The spin of three strongly repelling electrons on an eight-dot piece of the triangular lattice

The dots, with one orbital each, lie on a triangular grid:

 1
   2   3   4
 5   6   7
   8

The 12 nearest-neighbour bonds are 1–2–3–4, 5–6–7, 2–5, 2–6, 3–6, 3–7, 4–7, 5–8 and 6–8. The Hamiltonian is H = −t Σ hᵢⱼ + U Σ nᵢ↑nᵢ↓, where hᵢⱼ = Σσ (c†ᵢσ cⱼσ + h.c.) hops along a bond. Here t = −1, so energies are in units of |t|.

This finite Hubbard model holds three electrons, and E(S) is its lowest energy with total spin S. Which spin does the ground state have at large U, and from which U on can that be proved?

Each U that suffices for the proof is rounded up (after a tiny safety margin that can shift even round values), as are bounds marked ≤, and any U up to which a trial state wins is rounded down. Ratios and percentages come from the printed numbers.

The one-electron levels are −2, −1.8356, −1, −0.6180, −0.3990, 0.7935, 1.6180 and 3.4412. The fully polarized state fills the lowest three, for an energy of −4.8356 at any U. Let T be the hopping, P project on states with no doubly occupied dot, and Q = 1 − P. At U = ∞ only PTP is left.

S | multiplets in P | in Q | lowest of T | lowest of PTP
1/2 | 112 | 56 | −5.8356 | −4.7587
3/2 | 56 | 0 | −4.8356 | −4.8356

The quartet wins at U = ∞, and since that state feels no repulsion, its energy E* ≈ −4.8356 is an upper bound at every U. For another spin, let γ be the height of PTP above E*, and κ the depth of T below E*, so that Q(H − E*)Q ≥ U − κ. With B = QTP, the Schur complement shows that this spin lies above E* once U > κ + ‖B(PTP − E*)⁻¹B†‖, and more crudely once U > κ + ‖B‖²/γ. For S = 1/2 the crude value is about 1.0000 + 16.01/0.0769. Keeping all of QHQ gives the exact U at which the spin passes E*. Each value is rounded up and verified (0.04 s in all), and covers every larger U.

S | κ | γ | ‖B‖² | U that suffices: crude | with the resolvent | with all of QHQ
1/2 | 1.0000 | 0.0769 | 16.01 | 210 | 34.1 | 30

So the ground state is a quartet for every U ≥ 30. The crude test asks for 7.0 times that, and the resolvent for 1.14 times. Trial states show where full polarization fails. Moving the top electron to the lowest orbital with its spin reversed gains 1.0000, and costs U times the double occupancy Σ⟨nᵢ↑⟩⟨nᵢ↓⟩ = 0.105×0.100 + 0.415×0.400 + 0.311×0.100 + 2×0.197×0.100 + 0.473×0.100 + 0.127×0.100 ≈ 0.307. A Gutzwiller factor g on the doubly occupied amplitudes trades one for the other.

g | ⟨T⟩ − E* ≤ | double occupancy ≤ | beats E* for U <
1 | −0.9999 | 0.30698 | 3.25
0.7 | −0.8800 | 0.17834 | 4.93
0.5 | −0.6350 | 0.09970 | 6.36
0.3 | −0.2359 | 0.03834 | 6.15
0.2 | 0.0198 | 0.01741 | never

The best state with one reversed spin beats E* up to U = 29.9. The threshold for full polarization therefore lies between 29.9 and 30. The table's best Gutzwiller state gets to 21% of the latter. Uncertified values of E(S) − E*, for the spins that depend on U, are:

U | S = 1/2
1 | −0.744
2 | −0.569
5 | −0.298
10 | −0.137
20 | −0.036
50 | 0.030
100 | 0.053

Other electron numbers N < 8 go the same way. Near ties at U = ∞ are left undecided.

N | E* | other S | κ | γ | ‖B‖² | U with the resolvent | with all of QHQ
2 | −3.8356 (S = 1) | 0 | 0.1644 | 0.2761 | 14.84 | 5.07 | 1.07
4 | −5.4537 (S = 2) | 0 | 2.2175 | 0.0381 | 22.52 | 129 | 125
4 | the same | 1 | 1.3819 | 0.0239 | 16.69 | 101 | 96.1
5 | −5.8527 (S = 5/2) | 1/2 | 2.8185 | 0.1306 | 23.32 | 37.3 | 32
5 | the same | 3/2 | 1.6009 | 0.0595 | 16.63 | 46.5 | 42.3
6 | −5.059 (S = 2 or 3, within 0.01) | – | – | – | – | – | –
7 | −3.441 (S = 5/2 or 7/2, within 0.01) | – | – | – | – | – | –